Zero-point isotope shift between ¹⁶O¹⁹F⁺ and ¹⁸O¹⁹F⁺

The ³Σ⁻ state of ¹⁶O¹⁹F⁺, not rotating and with electron spin ignored, is modelled in cm⁻¹ on the whole line by

H = −11.1816 d²/dx² + V, V = 44190y² + 1700y³ + 2300y⁴ − 3300y⁵, y = 1 − e⁻ˣ < 1.

Here x = 2.4(r − 1.228) for a bond length r in Å, and the reduced mass 8.68388 u gives the kinetic coefficient K = 11.1816. V was fitted to B3LYP/def2-TZVPP energies from 1.05 to 1.55 Å (rms error 9 cm⁻¹ about its unrounded minimum) and made to keep a single well outside that range; the rounded numbers define H.

For ¹⁸O¹⁹F⁺ (reduced mass 9.24264 u) V is the same and K = 10.5057. With E(K) the lowest eigenvalue, bound Δ = E(11.1816) − E(10.5057), and the rms spread of r in ¹⁶O¹⁹F⁺. All claims are about this model, not about experiment.

Bounds, including derived ones and any figure marked "at least", are rounded outwards (lower ones down, upper ones up). Percentages of Δ come from the printed bounds, and ⟨V⟩ is the printed upper bound less the kinetic energy.

Sturm's theorem gives V ≥ 44035(y + 0.00021)² − 0.39, a Morse curve, so at each K used below

E(K) ≥ 1.00021√(44035K) − K/4 − 0.39.

This is 698.66 for ¹⁶O¹⁹F⁺ and 677.28 for ¹⁸O¹⁹F⁺. The state exp(−px − be⁻ˣ) has kinetic energy Kp/2. For ¹⁶O¹⁹F⁺, p = 62.53 and b = 63 give 349.59272 and ⟨V⟩ ≈ 351.08730, so E ≤ 700.68002, with energy variance 7.439. For ¹⁸O¹⁹F⁺, p = 64.53 and b = 65 give 338.96641 and ⟨V⟩ ≈ 340.27327, so E ≤ 679.23968, with energy variance 7.133. From V ≥ 44000y² − 3, the next levels are at least 2076 and 2013. Temple's inequality subtracts 7.439/1375.3 and 7.133/1333.8, leaving the lower bounds 700.67460 and 679.23432.

Subtracting gives 19.4 ≤ Δ ≤ 23.5 with the Morse bound. But H is linear in K, so E(K) is concave, and the slope Δ/0.6759 lies between those of chords reaching a distance h further out on either side, to fictitious masses. Errors in E are then multiplied by 0.6759/h, while curvature costs more as h grows. With h = 2, the Morse formula gives E(13.1816) ≥ 758.34 and E(8.5057) ≥ 609.61, so

(758.34 − 700.68002)/2 ≤ Δ/0.6759 ≤ (679.23968 − 609.61)/2, or 19.4 ≤ Δ ≤ 23.6.

The table repeats this with three grades of bound on E, each also calculated at the fictitious masses. The last multiplies the trial state by a sextic in y (5 ms per mass), which gives [700.678027, 700.678028] and [679.237703, 679.237704] for the two real ones.

Δ from | Morse | Temple | Temple, 7 functions
subtraction | [19.4, 23.5] | [21.434, 21.446] | [21.440323, 21.440325]
h = 5 | [18.8, 25.5] | [19.1, 25.3] | [19.1, 25.3]
h = 2 | [19.4, 23.6] | [20.2, 23.0] | [20.2, 23.0]
h = 0.4 | [17.4, 25.3] | [20.9, 22.1] | [20.9, 22.0]
h = 0.1 | [7, 36] | [21.02, 21.87] | [21.06, 21.84]
h = 0.02 | [−48, 88] | [20.9, 22.0] | [21.09, 21.80]

With the Morse bound, subtraction (19% of Δ) beats the best chords (20%, at h = 2). With Temple's, subtraction (0.056% of Δ) beats the best chords (4.0%, at h = 0.1). With 7 functions, subtraction (9.3×10⁻⁶% of Δ) beats the best chords (3.3%, at h = 0.02). The table's best ends give 21.440323 ≤ Δ ≤ 21.440325 cm⁻¹. The harmonic rule √44190·(√11.1816 − √10.5057) = 21.5764 is too high by at least 0.13; less the Morse term 0.6759/4 it is 21.4074, too low by at least 0.032.

The slope dE/dK is ⟨−d²/dx²⟩. Chords to K = 11.1816 ± 0.01, with 11 functions, put it between 31.2242 and 31.2383, so Heisenberg's inequality gives Var x ≥ 1/(4·31.2383). In the other direction, the sum rule Σₙ(Eₙ − E₀)|x₀ₙ|² = 11.1816 gives Var x ≤ 11.1816/(E₁ − E₀). From V ≥ 44300(y + 0.0009)² − 9, E₂ ≥ 3443, and Lehmann's method with 10 functions proves E₁ − E₀ ≥ 1386.37. Dividing by the scale 2.4 Å⁻¹, the rms spread of r in ¹⁶O¹⁹F⁺ lies in [3.727, 3.742] pm. A grid solution has 3.735 pm, with 0.75% of the sum rule beyond n = 1 (both uncertified). The harmonic value 3.7159 pm is too low by at least 0.011 pm.

Gaps and ratios use the printed bounds unless stated. Intermediate decimals and uncertified values are each rounded from full precision.